A massless particle in a hollow exponential well in one dimension: local-energy bounds for a nonlocal operator

In the continuum in one dimension (ħ = c = 1), H = |p| + V(r), where |p| = √(−∇²), r = |x| and V = −100r e^(−r). Bound the lowest level E for even parity and odd parity. Gaps are relative to the binding energy.

Bounds are rounded outwards (lower ones down, upper ones up). Gaps come from the printed numbers.

Dividing out x turns the odd sector into the radial problem in D = 3 dimensions, and the even one has D = 1. The kernel of |p| is negative off the diagonal, so Barta's inequality survives: E ≥ inf L, with L = V + (|p|ψ)/ψ, for any positive ψ. Take ψ = z^h Q(z), with z = a²/(a² + r²), h = (D + 1)/2 and a polynomial Q. Since z^h is the Poisson kernel, |p| acts on it by a derivative in a, and further derivatives give |p|z^(h+j) = z^h Tⱼ(z)/a, with T₀ = 2hz − 1 and Tⱼ₊₁ = Tⱼ + [Tⱼ/2 − (1 − z)(hTⱼ + zTⱼ′)]/(h + j). For each number of terms, a is chosen anew and linear programs choose Q, which is rounded to integers, and interval arithmetic proves each infimum. The tables show L at a few radii, the Ritz upper bound from the same functions, and the gap between the two bounds.

For even parity, D = 1, and the recursion starts with T₀ = −1 + 2z, T₁ = −1/2 − 2z + 4z², T₂ = −3/8 − 3z/4 − 3z² + 6z³ and T₃ = −5/16 − z/2 − z² − 4z³ + 8z⁴.
- a = 2 and Q = 1 give L = V + (−1 + 2z)/2 ≥ −36.5, tightest at r ≈ 1.0. This ψ has ⟨|p|⟩ = 1/4 and ⟨V⟩ ≈ −25.714.
- a = 1 and Q = 37 − 36z give L = V + (−19 + 146z − 144z²)/Q ≥ −35.9, tightest at r ≈ 1.0.
- a = 1 and Q = 1 + 300z − 643z² + 348z³ give L = V + (−149 − 2318z + 22248z² − 42000z³ + 22272z⁴)/(8Q) ≥ −35.4, tightest at r ≈ 1.0.
- a = 1.2 and Q = 207 − 2274z + 9164z² − 16213z³ + 13038z⁴ − 3921z⁵ give L ≥ −34.67, tightest at r ≈ 1.0.
- With three terms the search removed under 15% of the error, so no bound is listed.
terms | L(0.2) | L(0.6) | L(1.2) | L(2.5) | L(6) | lower | upper | gap | lower bound's time
1 | −15.9 | −32.5 | −35.9 | −20.6 | −1.9 | −36.5 | −25.46 | 32% | 7 ms
2 | −21.3 | −31.9 | −35.4 | −20.6 | −1.9 | −35.9 | −29.15 | 20% | 0.1 s
4 | −19.5 | −33.0 | −35.0 | −21.1 | −4.3 | −35.4 | −33.46 | 5.7% | 0.3 s
6 | −21.48 | −34.35 | −34.46 | −22.63 | −1.37 | −34.67 | −34.015 | 1.9% | 4.7 s
With up to eight terms Ritz reaches −34.192, which leaves a gap of 1.4% of the binding energy, itself about 34.2.

For odd parity, D = 3, and the recursion starts with T₀ = −1 + 4z, T₁ = −1/4 − 2z + 6z², T₂ = −1/8 − z/2 − 3z² + 8z³ and T₃ = −5/64 − z/4 − 3z²/4 − 4z³ + 10z⁴.
- a = 1.5 and Q = 1 give L = V + (−2 + 8z)/3 ≥ −35.7, tightest at r ≈ 1.0. This ψ has ⟨|p|⟩ = 1 and ⟨V⟩ ≈ −31.373.
- a = 1 and Q = 26 − 25z give L = V + (−79 + 616z − 600z²)/(4Q) ≥ −35.4, tightest at r ≈ 1.0.
- a = 0.8 and Q = 10 − 24z + 15z² give L = V + (−235 + 3220z − 7560z² + 4800z³)/(32Q) ≥ −35.2, tightest at r ≈ 1.0.
- a = 2 and Q = 50 − 254z + 416z² − 211z³ give L = V + (−1409 + 35376z − 167280z² + 267008z³ − 135040z⁴)/(128Q) ≥ −34.9, tightest at r ≈ 1.0.
- a = 1.2 and Q = 240 − 2429z + 9196z² − 15765z³ + 12511z⁴ − 3752z⁵ give L ≥ −34.31, tightest at r ≈ 1.0.
terms | L(0.2) | L(0.6) | L(1.2) | L(2.5) | L(6) | lower | upper | gap | lower bound's time
1 | −14.4 | −31.3 | −35.2 | −20.5 | −2.0 | −35.7 | −30.37 | 16% | 8 ms
2 | −21.7 | −31.3 | −35.0 | −20.6 | −2.1 | −35.4 | −31.52 | 11% | 0.2 s
3 | −11.9 | −33.4 | −34.8 | −20.5 | −2.1 | −35.2 | −32.44 | 8.1% | 0.2 s
4 | −21.41 | −31.50 | −34.61 | −22.10 | −1.29 | −34.9 | −33.215 | 5.0% | 0.3 s
6 | −19.82 | −34.15 | −34.18 | −20.58 | −1.41 | −34.31 | −33.928 | 1.1% | 4.4 s
With up to eight terms Ritz reaches −34.015, which leaves a gap of 0.87% of the binding energy, itself about 34.0.

These bounds don't separate even parity from odd parity.